Raising a lower bound with T1 and T2 operators, a few at a time: two C–N π bonds of cyanoacetylene with its C3–N bond stretched to 1.70 Å, with one electron removed

Cyanoacetylene (C₃HN, SMILES C#CC#N, with its heavy atoms numbered from the left), with its C3–N bond stretched from 1.15 to 1.70 Å. It lies along z. We keep 4 electrons in 4 localized RHF/6-31G* orbitals, and freeze the other 22. Filled in the mean field: 1 = πy(C3–N), 2 = πx(C3–N). Empty: 3 = πy*(C3–N), 4 = πx*(C3–N).

Let a_p and b_p remove an up and a down electron from orbital p, and E_pq = a_p†a_q + b_p†b_q. Then H = Σ h_pq E_pq + ½ Σ (pq|rs) (E_pq E_rs − δ_qr E_ps) is defined by these rounded integrals, with h_pq = h_qp and (pq|rs) = (qp|rs) = (rs|pq). Any others are set to zero. That can drop small repulsion integrals, apart from their mean field, which we add to h. With that and the rounding, this H is only a model of the active space. Energies are in millihartree.
h11 = −1639, h22 = −1639, h33 = −1372, h44 = −1372, h13 = 188, h24 = 188
(11|11) = 454, (11|22) = 419, (11|33) = 430, (11|44) = 401, (22|22) = 454, (22|33) = 401, (22|44) = 430, (33|33) = 485, (33|44) = 447, (44|44) = 485
(12|12) = 18, (13|13) = 149, (14|14) = 13, (23|23) = 13, (24|24) = 149, (34|34) = 19
(11|13) = −71, (11|24) = −61, (22|13) = −61, (22|24) = −71, (33|13) = 23, (33|24) = 18, (44|13) = 18, (44|24) = 23
(12|14) = −5, (12|23) = −5, (12|34) = 15, (13|24) = 123, (14|23) = 13, (14|34) = 3, (23|34) = 3

Here we take one electron away, and keep the same orbitals and geometry.

E₀ is the lowest energy of this finite-basis H for N↑ = 2 up and N↓ = 1 down electrons. Write u_p = a_p†a_p and d_p = b_p†b_p for the occupations. ⟨H⟩ is linear in the moments, the expectation values of normal-ordered products, which make up the reduced density matrices (RDMs). As H is real, we can take the state to be real, so that a product and its adjoint have the same moment. Minimizing ⟨H⟩ over all values of the moments that meet a chosen set of necessary conditions is a semidefinite program, and gives a lower bound (the variational 2-RDM method, or bootstrap).

The N-representability conditions that we impose are:
- Sum rules: ⟨(N↑ − 2)X⟩ = ⟨(N↓ − 1)X⟩ = 0, where X is 1, a_p†a_q or b_p†b_q.
- The square O†O has ⟨O†O⟩ ≥ 0 for every real combination O of the operators in a chosen basis, so that their moment matrix ⟨A†B⟩ is positive semidefinite. It has a block for each way of changing N↑ and N↓: a†a (with b†b and 1), a†b, b†a, aa, ba, bb, a†a†, a†b†, b†b†, a, b, a† and b†. Complete blocks give the P (pair), Q (hole pair) and G (particle–hole) conditions.

For a cubic operator O, the three-body terms cancel in the anticommutator {O†, O} = O†O + OO†, which we take as its square. So ⟨{O†, O}⟩ ≥ 0 is one more condition on the same moments (Erdahl). Cubic operators in the basis get blocks of their own, with entries ⟨{A†, B}⟩. The blocks are a†aa (with b†ba), b†bb (with a†ba), a†bb and b†aa, which if complete give the T2 condition, and aaa, baa, bba and bbb, which give T1. As in the T2′ condition, blocks a†aa and b†bb can also take linear operators L′ and L″, through ⟨(O + L′)†(O + L′) + (O + L″)(O + L″)†⟩ ≥ 0.

This H is small enough to diagonalize, so we do that first. To make a trial state, we take the main kets of the exact lowest state, and optimize and round their amplitudes. This trial state, which we don't normalize, gives an upper bound. In its kets, pq creates the singlet pair a_p†b_q† + a_q†b_p†, pp creates a_p†b_p†, and a lone p creates a_p†.
ψ = 500|11 2⟩ − 127|33 2⟩ − 98|11 4⟩ + 74|33 4⟩ − 56|23 1⟩ − 49|13 4⟩ + 32|34 1⟩ − 23|13 2⟩ − 20|22 4⟩ − 15|44 2⟩
Its energy is U ≈ −3726.281, and its correlation energy, counted from the determinant of its most occupied natural orbitals, is 65. The orbitals hold 1.80, 0.92, 0.20 and 0.09 electrons, each rounded separately. By the gap we mean U minus the lower bound, and by a gain or loss a rise or fall of the lower bound. We also use E₀ to judge our progress and decide when to stop.

We start with every linear and quadratic operator in the basis. The bound is then −3727.669.

At each step we look for single operators or small groups that would rule out the current minimizer, and shortlist them, mainly by cheap estimates that use ψ. We try each candidate by solving again, and keep the one that raises the bound most per operator. Those that we show or work through are picked afterwards: the winner, and a sample that favours large gains and violations. Choices are made before rounding, and ties or very near ties are broken arbitrarily. Gains, losses and computed bounds follow from the rounded gaps, so a very small gain or loss shows as zero. Moments, matrix entries, weights and other diagnostics are each rounded from unrounded values, so they can disagree in the last digits, or show as zero when small. Numbers are computed in floating point unless they are called proved. Proved bounds are rounded outwards, and the windows between them come from the printed numbers, as do percentages. By the minimizer we mean the optimal moments, taken near their analytic centre if they aren't unique.

The dual solution is a certificate: it writes ⟨H⟩ as the bound plus nonnegative terms, such as weighted squares. A term's slack is its value in ψ, so the slacks add up to the gap and show where the bound, or ψ, falls short. In a tight certificate, an operator's square can therefore have a large weight only if the operator nearly annihilates ψ. A certificate's split into squares isn't unique, so squares that we quote in different places can come from different splits. If a square averages to −v at the minimizer, forcing it up to zero should raise the bound by about kv²/2, where k is its stiffness. A new operator often gains more than that, since it allows other squares too. One extra solve gives the stiffness of every square: 1/k = gᵀ(∇²Φ)⁻¹g, where g is the gradient of that average with respect to the independent moments, and Φ = −μ Σ log det is the interior-point solver's barrier, summed over the blocks and scalar inequalities, at the central path's point with μ = gap/200.

Step 1. The gap is 1.388. We try 22 candidates, and show 10.
Terms with most slack, taking at most one from each block: the square of b2†b4 + 0.98 b1†b3 + 0.92 a1†a3 + 0.78 a2†a4 + … with weight 150 has 0.69; the square of a1†b1 − 0.92 a4†b4 − 0.6 a3†b3 + 0.53 a2†b2 + … with weight 13 has 0.16.
(a) The minimizer has ⟨u1d2⟩ = 0.43 (0.01 in ψ). For A = b2†a3a1, B = b4†a3a1 and C = b2†a4a2,
⟨{A†, A}⟩ = ⟨d2⟩ + ⟨u1u3⟩ − ⟨u1d2⟩ − ⟨u3d2⟩ = −0.003
⟨{A†, B}⟩ = ⟨b2†b4⟩ − ⟨u1b2†b4⟩ − ⟨u3b2†b4⟩ = 0.004, ⟨{B†, B}⟩ = ⟨d4⟩ + ⟨u1u3⟩ − ⟨u1d4⟩ − ⟨u3d4⟩ = 0.002
⟨{A†, C}⟩ = ⟨a1†a3†a4a2⟩ = −0.005, ⟨{B†, C}⟩ = 0, ⟨{C†, C}⟩ = ⟨d2⟩ + ⟨u2u4⟩ − ⟨u2d2⟩ − ⟨u4d2⟩ = 0.01
So O = A − 0.5B + 0.3C has ⟨{O†, O}⟩ = −0.0086, against 0.00039 in ψ.
Adding b2†a3a1, b2†a4a2 and b4†a3a1 would give the enlarged matrix the lowest eigenvalue −0.0060, whose eigenvector's square has stiffness 6900, which suggests a gain of 0.12. They gain 0.217, and separately they gain 0.020, 0.000 and 0.000.
(b) The minimizer has ⟨u1d2⟩ = 0.43 (0.01 in ψ). For A = b2†a3a1 and B = b2†a4a2,
⟨{A†, A}⟩ = ⟨d2⟩ + ⟨u1u3⟩ − ⟨u1d2⟩ − ⟨u3d2⟩ = −0.0025
⟨{A†, B}⟩ = ⟨a1†a3†a4a2⟩ = −0.005, ⟨{B†, B}⟩ = ⟨d2⟩ + ⟨u2u4⟩ − ⟨u2d2⟩ − ⟨u4d2⟩ = 0.012
So O = A + 0.3B has ⟨{O†, O}⟩ = −0.0044, against 0.0026 in ψ.
Adding b2†a3a1 and b2†a4a2 would give eigenvalue −0.0040 and stiffness 11000, so we expect 0.088. They gain 0.128, and separately they gain 0.020 and 0.000.
Gains from other candidates: b1†a4a2 → 0.020; b1†a4a2 and b3†a4a2 → 0.060; b2†a3a1 → 0.020; b2†a3a1, b4†a3a1 and b4†a4a2 → 0.161; b1a3a1 → 0.020; b1a3a1 and b1a4a2 → 0.128; b2a3a1 and b2a4a2 → 0.128; b2a4a2 → 0.020.
We keep b2†a3a1, b2†a4a2 and b4†a3a1.

Step 2. The gap is 1.171. We try 20 candidates, and show 5.
Gains from some candidates: b1†a4a3, b3†a2a1, b3†a4a1 and b3†a4a3 → 0.094; b1†a4a3 and b3†a4a3 → 0.041; b3†a2a1 and b3†a4a3 → 0.019; b3†a4a3 → 0.016; b2a2a1, b4a2a1, b4a4a1 and b4a4a3 → 0.022.
A larger group can help where its members can't. So when progress is slow, we may also add many of a block's operators at once, and repeatedly drop those that the certificate needs least. Of the groups along the way that are small enough for one step (never over 14) and keep over 15% of the gain that the pruning starts with, we take the one that gains most per operator. Blocks that are hardly violated or lack fewer than four operators are left out. A dash means that the operators added gain too little to be worth pruning, or that pruning left no such group. In blocks a†aa and b†bb the pruning starts from only 64 of the missing operators.
block | lowest eigenvalue if complete | missing operators | gain from all | group left by pruning | its gain | per operator
a†aa | −0.010 | 96 | 1.092 | – | – | –
b†bb | −0.0078 | 96 | 0.848 | – | – | –
b†aa | −0.0048 | 21 | 0.782 | b1†a2a1, b1†a4a1, b1†a3a2, b1†a4a3, b2†a3a2, b2†a4a3, b3†a2a1, b3†a4a1, b3†a3a2, b3†a4a3, b4†a2a1, b4†a4a1, b4†a3a2, b4†a4a3 | 0.622 | 0.044
baa | −0.0048 | 24 | 0.782 | b1a2a1, b2a2a1, b3a2a1, b4a2a1, b1a3a1, b3a3a1, b4a3a1, b1a4a1, b4a4a1, b1a3a2, b3a3a2, b1a4a3, b3a4a3, b4a4a3 | 0.261 | 0.019
We keep b1†a2a1, b1†a4a1, b1†a3a2, b1†a4a3, b2†a3a2, b2†a4a3, b3†a2a1, b3†a4a1, b3†a3a2, b3†a4a3, b4†a2a1, b4†a4a1, b4†a3a2 and b4†a4a3.

Step 3. The gap is 0.549. We try 10 candidates, and show 6.
add | lowest eigenvector of the enlarged matrix | eigenvalue −v | eigenvector's square in ψ | k | kv²/2 | gain
b1†a3a1 | 0.8 b4†a4a3 + 0.4 b1†a3a1 + 0.3 b4†a4a1 − 0.2 b2†a4a3 + … | −0.00072 | 0.00045 | 20000 | 0.005 | 0.013
b1†a4a2 | 0.7 b4†a4a3 − 0.6 b1†a4a2 + 0.3 b4†a4a1 − 0.2 b4†a3a2 + … | −0.0028 | 0.00029 | 10000 | 0.039 | 0.046
b2†a2a1 | 0.9 b4†a4a3 − 0.3 b4†a3a2 + 0.2 b4†a4a1 − 0.03 b2†a2a1 + … | −0.00036 | 0.00050 | 1500000 | 0.10 | 0.042
b2†a4a1 | 0.8 b4†a4a3 − 0.4 b4†a3a2 + 0.3 b2†a3a2 + 0.2 b2†a4a1 + … | −0.00056 | 0.00058 | 83000 | 0.013 | 0.025
b3†a4a2 | 0.9 b4†a4a3 − 0.3 b4†a3a2 + 0.2 b3†a4a2 − 0.2 b2†a4a3 + … | −0.00019 | 0.0010 | 210000 | 0.004 | 0.010
b4†a4a2 | 0.7 b4†a4a2 + 0.3 b3†a4a3 + 0.3 b4†a3a1 − 0.3 b2†a3a1 + … | −0.0012 | 0.00010 | 61000 | 0.044 | 0.040
We keep b1†a4a2, which takes two electrons from πx(C3–N) and πx*(C3–N) and puts one into πy(C3–N).

Step 4. The gap is 0.503. We try 6 candidates, and show 5.
Slack in each block or other part of the certificate, leaving out any that rounds to zero: a†a 0.31, a†b 0.01, ba 0.04, b†aa 0.14.
Terms with most slack: the square of a2†a4 + 0.95 a1†a3 + 0.7 b1†b3 + 0.72 + … with weight 147 has 0.31; the square of b4†a4a3 − 0.36 b4†a3a2 + 0.25 b4†a4a1 − 0.22 b2†a4a3 + … with weight 98 has 0.12.
add | eigenvector | −v | in ψ | k | kv²/2 | gain
b1†a3a1 | 0.7 b4†a4a3 + 0.4 b1†a3a1 + 0.3 b4†a4a1 + 0.3 b1†a4a2 + … | −0.00065 | 0.00037 | 21000 | 0.004 | 0.008
b2†a2a1 | 0.9 b4†a4a3 − 0.3 b4†a3a2 + 0.2 b4†a4a1 − 0.04 b2†a2a1 + … | −0.00041 | 0.00050 | 350000 | 0.029 | 0.038
b2†a4a1 | 0.8 b4†a4a3 − 0.4 b4†a3a2 + 0.3 b2†a3a2 + 0.2 b2†a4a1 + … | −0.00063 | 0.00051 | 69000 | 0.014 | 0.025
b3†a4a2 | 0.7 b4†a4a3 − 0.6 b1†a4a2 + 0.4 b3†a4a2 − 0.2 b4†a3a2 + … | −0.00018 | 0.00030 | 60000 | 0.001 | 0.001
b4†a4a2 | 0.8 b4†a4a2 − 0.4 b2†a4a2 + 0.3 b1†a4a1 + 0.3 b3†a4a3 + … | −0.0010 | 0.00004 | 55000 | 0.028 | 0.022
We keep b2†a2a1, which takes two electrons from πy(C3–N) and πx(C3–N) and puts one into πx(C3–N).

Step 5. The gap is 0.465. We try 5 candidates.
add | eigenvector | −v | in ψ | k | kv²/2 | gain
b1†a3a1 | 0.7 b1†a3a1 + 0.5 b4†a4a3 + 0.3 b4†a4a1 + 0.2 b1†a4a2 + … | −0.00051 | 0.00013 | 14000 | 0.002 | 0.012
b2†a4a1 | 0.6 b4†a4a3 + 0.5 b2†a4a1 + 0.4 b2†a3a2 − 0.4 b4†a3a2 + … | −0.00044 | 0.00033 | 38000 | 0.004 | 0.010
b3†a3a1 | 0.7 b3†a3a1 + 0.4 b4†a4a1 + 0.4 b4†a4a3 + 0.4 b2†a3a2 + … | −0.00022 | 0.000047 | 23000 | 0.001 | 0.001
b3†a4a2 | 0.8 b1†a4a2 − 0.5 b3†a4a2 − 0.4 b4†a4a3 − 0.1 b4†a4a1 + … | −0.00039 | 0.00012 | 89000 | 0.007 | 0.013
b4†a4a2 | 0.8 b4†a4a2 − 0.4 b2†a4a2 + 0.3 b3†a4a3 + 0.3 b1†a4a1 + … | −0.00087 | 0.000036 | 52000 | 0.020 | 0.018
We keep b4†a4a2, which takes two electrons from πx(C3–N) and πx*(C3–N) and puts one into πx*(C3–N).

Step 6. The gap is 0.447. We try 5 candidates, and show 4.
add | eigenvector | −v | in ψ | k | kv²/2 | gain
b1†a3a1 | 0.7 b1†a3a1 + 0.6 b4†a4a3 + 0.3 b4†a4a1 − 0.2 b2†a4a3 + … | −0.0015 | 0.00023 | 26000 | 0.029 | 0.029
b2†a4a1 | 0.6 b4†a4a3 + 0.5 b2†a4a1 + 0.4 b2†a3a2 − 0.4 b4†a3a2 + … | −0.00053 | 0.00030 | 41000 | 0.006 | 0.007
b3†a3a1 | 0.6 b4†a4a3 − 0.6 b3†a3a1 − 0.4 b1†a4a2 − 0.2 b4†a3a2 + … | −0.00023 | 0.00030 | 63000 | 0.002 | 0.002
b3†a4a2 | 0.7 b1†a4a2 − 0.6 b4†a4a3 − 0.4 b3†a4a2 − 0.2 b4†a4a1 + … | −0.00032 | 0.00022 | 81000 | 0.004 | 0.005
We keep b1†a3a1, which takes two electrons from πy(C3–N) and πy*(C3–N) and puts one into πy(C3–N).

Step 7. The gap is 0.418. We try 3 candidates.
add | eigenvector | −v | in ψ | k | kv²/2 | gain
b2†a4a1 | 0.6 b4†a4a3 + 0.5 b2†a4a1 + 0.4 b2†a3a2 − 0.4 b4†a3a2 + … | −0.00041 | 0.00028 | 35000 | 0.003 | 0.005
b3†a3a1 | 0.8 b3†a3a1 − 0.4 b4†a4a3 + 0.4 b1†a4a2 + 0.3 b2†a3a2 + … | −0.00037 | 0.00011 | 130000 | 0.009 | 0.015
b3†a4a2 | 0.6 b4†a4a3 − 0.6 b1†a4a2 + 0.4 b3†a4a2 + 0.2 b4†a4a1 + … | −0.00023 | 0.00025 | 70000 | 0.002 | 0.002
We keep b3†a3a1, which takes two electrons from πy(C3–N) and πy*(C3–N) and puts one into πy*(C3–N). The new certificate has b3†a3a1 in the square of b3†a3a1 + 0.71 b1†a4a2 + 0.4 b4†a4a1 + 0.39 b1†a3a1 + …, with weight 31, and its cross terms with b3†a3a1 supply −24 of the coefficient −142 of ⟨u1b1†b3⟩ in ⟨H⟩.

Step 8. The gap is 0.403. We try 2 candidates.
Gains from some candidates: b2†a4a1 → 0.004; b3†a4a2 → 0.009.
We keep b3†a4a2, which takes two electrons from πx(C3–N) and πx*(C3–N) and puts one into πy*(C3–N). The new certificate has b3†a4a2 in the square of b3†a3a1 + 0.52 b3†a4a2 + 0.41 b4†a4a1 − 0.23 b1†a4a2 + …, with weight 53, and its cross terms with b3†a4a2 supply 12 of the coefficient 36 of ⟨u4b1†b3⟩ in ⟨H⟩.

At steps 5 and 8 we also tried adding many operators at once and pruning them, but got no better small group. With 23 operators added, the bound is −3726.675 and the gap is 0.394. We stop here, after trying one more step and undoing it, because its best candidate, b2†a4a1, would gain only 0.005. Adding many operators at once and pruning them gives no better small group.

To judge what completing one block would gain, we can add up kv²/2 over the negative eigenvectors that it would have at the last minimizer:
block | lowest eigenvalue | Σ kv²/2 | gain
a†aa | −0.0028 | 0.37 | 0.330
b†bb | −0.0012 | 0.12 | 0.103
a†bb | 0.0001 | 0 | 0.000
b†aa | −0.00050 | 0.005 | 0.005
aaa | 0 | 0 | 0.000
baa | −0.00050 | 0.005 | 0.005
bba | 0.0001 | 0 | 0.000
bbb | 0.046 | 0 | 0.000
Completing every cubic block would leave a gap of 0.064.

To see which of the first 7 choices still matter, we take each out of the final basis in turn:
operators | gain when added | loss if removed now
b2†a3a1, b2†a4a2, b4†a3a1 | 0.217 | 0.139
b1†a2a1, b1†a4a1, b1†a3a2, b1†a4a3, b2†a3a2, b2†a4a3, b3†a2a1, b3†a4a1, b3†a3a2, b3†a4a3, b4†a2a1, b4†a4a1, b4†a3a2, b4†a4a3 | 0.622 | 0.756
b1†a4a2 | 0.046 | 0.006
b2†a2a1 | 0.038 | 0.016
b4†a4a2 | 0.018 | 0.032
b1†a3a1 | 0.029 | 0.041
b3†a3a1 | 0.015 | 0.022

The sum-of-squares certificate for the conditions that we chose, rounded to rational numbers and verified in exact arithmetic, proves E₀ ≥ −3726.675. These are some of its main squares:
weight | operator | slack
140 | a2†a4 + 0.99 a1†a3 + 0.67 b1†b3 + 0.7 + … | 0.294
115 | b4†a4a3 − 0.36 b4†a3a2 + 0.25 b4†a4a1 − 0.24 b2†a4a3 + … | 0.056
115 | b3†a4a3 + 0.37 b3†a4a1 − 0.25 b1†a4a3 − 0.19 b3†a3a2 + … | 0.004
72 | b2†a3a1 − 0.71 b4†a3a1 − 0.52 b2†a4a2 − 0.26 b1†a3a2 + … | 0.001
51 | b3†a3a1 + 0.53 b3†a4a2 + 0.45 b4†a4a1 + 0.37 b2†a3a2 + … | 0.001
50 | b1†a3a2 − 0.76 b3†a3a2 + 0.66 b1†a4a1 − 0.46 b3†a4a1 + … | 0.002
To see why b3†a4a1 and b1†a4a3 go together, note that (b3†a4a1)†|33 2⟩ = −(b1†a4a3)†|11 2⟩. These kets have amplitudes −127 and 500 in ψ, so they cancel in the adjoint of b3†a4a1 − 0.25 b1†a4a3. Its square averages to 0.021 in ψ, against 0.087 for b3†a4a1 alone.

With the trial state, we have proved −3726.675 ≤ E₀ ≤ −3726.281, a window of 0.394, or 0.61% of ψ's correlation energy. Our earlier diagonalization gave E₀ ≈ −3726.284, so the lower bound is off by 0.391 and the upper by 0.003.